Ground-state phase diagram of the Ising model on the square-kagome lattice

The infinite square-kagome lattice has sites (−1,−1), (1,−1), (−1,1), (1,1) of type A and (3,0), (0,3) of type B, repeated with periods (6,0) and (0,6), with metric R² = x² + y². Each site has a spin σ = ±1, and H = Σ J σᵢσⱼ + Σ Y σᵢσⱼσₖσₗ, counting each pair once, with couplings labelled by symmetry class. Y acts on every image of the square (−1,−1), (1,−1), (−1,1), (1,1) (1/6 per site).

class | R² | example | pairs per site
1 | 4 | (−1,1) to (1,1), A–A | 2/3
2 | 5 | (1,1) to (3,0), A–B | 4/3
3 | 8 | (−1,−1) to (1,1), A–A | 1/3

Bound the ground-state energy per site, E₀, for all real J₁, J₂, J₃ and Y.

With spatial averages C = ⟨σᵢσⱼ⟩ and U = ⟨σᵢσⱼσₖσₗ⟩, the energy per site is E = (2/3)J₁C₁ + (4/3)J₂C₂ + (1/3)J₃C₃ + (1/6)YU. An inequality that holds in every state of a small cluster can be averaged over all the cluster's symmetry images. That makes it a linear constraint on these moments in any configuration, periodic or not. Below, a, b, c, … are the values on a cluster's sites, in order, and brackets give the classes of their pairs.

On the triangle a (1,−1), b (3,0), c (1,1) [ac in class 1; ab, bc in 2], ⟨(a−b+c)²⟩ = 3 + 2C₁ − 4C₂ ≥ 1, as the sum is odd, so L₁ = 1 + C₁ − 2C₂ ≥ 0.
On the sites of L₁, (a+b+c)² ≥ 1 gives L₂ = 1 + C₁ + 2C₂ ≥ 0.
On the square a (−1,−1), b (1,−1), c (−1,1), d (1,1), add these lines, whose means follow the arrows:
  −(ad + bc) → −2C₃
  abcd → U
Over 2⁴ states the least sum is −1, so L₃ = 1 − 2C₃ + U ≥ 0.
On the square a (−1,−1), b (1,−1), c (−1,1), d (1,1) [ab, ac, bd, cd in 1; ad, bc in 3; abcd in U], ⟨(1−a)(1+b)(1+c)(1−d) + (1+a)(1−b)(1−c)(1+d)⟩ = 2 − 8C₁ + 4C₃ + 2U, so L₄ = 1 − 4C₁ + 2C₃ + U ≥ 0.
On the sites of L₄, ⟨(1−a)(1−b)(1−c)(1−d) + (1+a)(1+b)(1+c)(1+d)⟩ = 2 + 8C₁ + 4C₃ + 2U, so L₅ = 1 + 4C₁ + 2C₃ + U ≥ 0.

These, with the obvious 1 − U ≥ 0, enclose a polytope with 7 vertices. As E is linear, its least value at a vertex bounds E₀ from below.

vertex | k with Lₖ = 0 | C₁ | C₂ | C₃ | U | E
I | 1, 3, 4 | 1 | 1 | 1 | 1 | (4J₁ + 8J₂ + 2J₃ + Y)/6
II | 2, 3, 4 | 1 | −1 | 1 | 1 | (4J₁ − 8J₂ + 2J₃ + Y)/6
III | 1, 3, 4, 5 | 0 | 1/2 | 0 | −1 | (4J₂ − Y)/6
IV | 2, 3, 4, 5 | 0 | −1/2 | 0 | −1 | (−4J₂ − Y)/6
V | 1, 2, 3, 5 | −1 | 0 | 1 | 1 | (2J₃ + Y − 4J₁)/6
VI | 1, 4, 5 | 0 | 1/2 | −1 | 1 | (4J₂ − 2J₃ + Y)/6
VII | 2, 4, 5 | 0 | −1/2 | −1 | 1 | (Y − 4J₂ − 2J₃)/6

Periodic structures realize these:
I: σ = +1 everywhere.
II: σ = +1 on type A and σ = −1 on type B.
III: σ = +1 only where x − y ≡ 1 mod 3 (6-site cell).
IV: σ = −1 only where x + y ≡ 3, 4 mod 6 (6-site cell).
V: σ = −1 only where 2x − y ≡ 0, 1, 5 mod 6 (6-site cell).
VI: σ = −1 only at (−1,1), (1,1), (0,3), (−1,5), (1,5), with periods (6,6), (6,−6) (12-site cell).
VII: σ = −1 only at (1,−1), (−3,0), (1,1), (5,1), (0,3), (1,7), with periods (6,6), (6,−6) (12-site cell).

As all 7 are realized, the bound is always exact. A realized vertex is a ground state wherever no adjacent vertex (in brackets) is lower, for example:
V: J₁ + J₂ ≥ 0 (I), J₁ ≥ J₂ (II), 2J₁ + 2J₂ ≥ J₃ + Y (III), 2J₁ ≥ 2J₂ + J₃ + Y (IV), J₁ + J₂ ≥ J₃ (VI), J₁ ≥ J₂ + J₃ (VII).
VI: J₁ + J₂ + J₃ ≥ 0 (I), J₃ ≥ Y (III), J₃ ≥ J₁ + J₂ (V), J₂ ≤ 0 (VII).
VII: J₁ + J₃ ≥ J₂ (II), J₃ ≥ Y (IV), J₂ + J₃ ≥ J₁ (V), J₂ ≥ 0 (VI).

The last table starts from the box in which each moment has its own range, and admits the Lₖ by cluster size. It counts the region's vertices and those that a structure realizes. The searches whose results were kept took 0.4 s.

inequalities | vertices | realized | relative volume
none | 16 | 2 | 12.0
up to 3 sites | 12 | 3 | 6.00
up to 4 sites | 7 | 7 | 1.00